A sum of squares for two coupled anharmonic coordinates

(a) A particle in two dimensions has H = −∇² + V with V = y⁴/4 + x² − xy/4 (ħ²/2m = 1). E₀ is its lowest energy. Enclose E₀ between a sum of squares and a Gaussian.
(b) As in (a), with V = 2y⁴ + x² − xy/4.
(c) As in (a), with V = 9y⁴ + x² − xy/4.

Bounds are rounded outwards (lower ones down, upper ones up). Gaps and percentages come from the rounded numbers as printed.

(a) For any real vector field W, H = ΣAᵢ†Aᵢ + U with Aᵢ = ∂ᵢ + Wᵢ and U = V + div W − |W|². So E₀ ≥ min U.

W = (2x/3, 2y/3) has div W = 4/3 and |W|² = 4x²/9 + 4y²/9, so
  U = y⁴/4 + 5x²/9 − xy/4 − 4y²/9 + 4/3
    = (1/4)(y² − 43/45)² + (5/9)(x − 9y/40)² + y²/192 + 8951/8100
and E₀ ≥ 8951/8100 > 1.105.

W = (7x/8, y/2) has div W = 11/8 and |W|² = 49x²/64 + y²/4, so
  U = y⁴/4 + 15x²/64 − xy/4 − y²/4 + 11/8
    = (1/4)(y² − 7/10)² + (15/64)(x − 8y/15)² + y²/30 + 501/400
and E₀ ≥ 501/400 > 1.252.

Upper bound. Let ψ² be Gaussian with covariance C = [[α, κ], [κ, β]] and mean 0, so that its kinetic energy is tr C⁻¹/4. Here ⟨V⟩ = 3β²/4 + α − κ/4. With α = 1/2, β = 1/2 and κ = 0, E₀ ≤ (1/2 + 1/2) + (3/16 + 1/2) = 27/16 < 1.688.

So 1.252 ≤ E₀ ≤ 1.688, a gap of 26% of the zero-point energy (1.66). Numerically (uncertified) E₀ ≈ 1.6632. On the same scale the lower bounds 1.105 and 1.252 miss it by 34% and 25%, and the upper by 1.5%.

(b) W = (11x/12, 11y/12) has div W = 11/6 and |W|² = 121x²/144 + 121y²/144, so
  U = 2y⁴ + 23x²/144 − xy/4 − 121y²/144 + 11/6
    = 2(y² − 17/72)² + (23/144)(x − 18y/23)² + 7y²/1104 + 4463/2592
and E₀ ≥ 4463/2592 > 1.721.

W = (7x/8, 5y/4) has div W = 17/8 and |W|² = 49x²/64 + 25y²/16, so
  U = 2y⁴ + 15x²/64 − xy/4 − 25y²/16 + 17/8
    = 2(y² − 33/80)² + (15/64)(x − 8y/15)² + y²/48 + 5711/3200
and E₀ ≥ 5711/3200 > 1.784.

Upper bound. Here ⟨V⟩ = 6β² + α − κ/4. With α = 1/2, β = 1/4 and κ = 0, E₀ ≤ (1/2 + 1) + (3/8 + 1/2) = 19/8 = 2.375.

So 1.784 ≤ E₀ ≤ 2.375, a gap of 25% of the zero-point energy (2.33). Numerically (uncertified) E₀ ≈ 2.3343. On the same scale the lower bounds 1.721 and 1.784 miss it by 26% and 24%, and the upper by 1.7%.

(c) W = (11x/12, 11y/12) has div W = 11/6 and |W|² = 121x²/144 + 121y²/144, so
  U = 9y⁴ + 23x²/144 − xy/4 − 121y²/144 + 11/6
    = 9(y² − 37/648)² + (23/144)(x − 18y/23)² + 33y²/368 + 84167/46656
and E₀ ≥ 84167/46656 > 1.80.

W = (7x/8, 2y) has div W = 23/8 and |W|² = 49x²/64 + 4y², so
  U = 9y⁴ + 15x²/64 − xy/4 − 4y² + 23/8
    = 9(y² − 13/54)² + (15/64)(x − 8y/15)² + 4y²/15 + 1525/648
and E₀ ≥ 1525/648 > 2.35.

Upper bound. Here ⟨V⟩ = 27β² + α − κ/4. With α = 1/2, β = 1/6 and κ = 0, E₀ ≤ (1/2 + 3/2) + (3/4 + 1/2) = 13/4 = 3.25.

So 2.35 ≤ E₀ ≤ 3.25, a gap of 28% of the zero-point energy. Numerically (uncertified) E₀ ≈ 3.205. On the same scale the lower bounds 1.80 and 2.35 miss it by 44% and 27%, and the upper by 1.4%.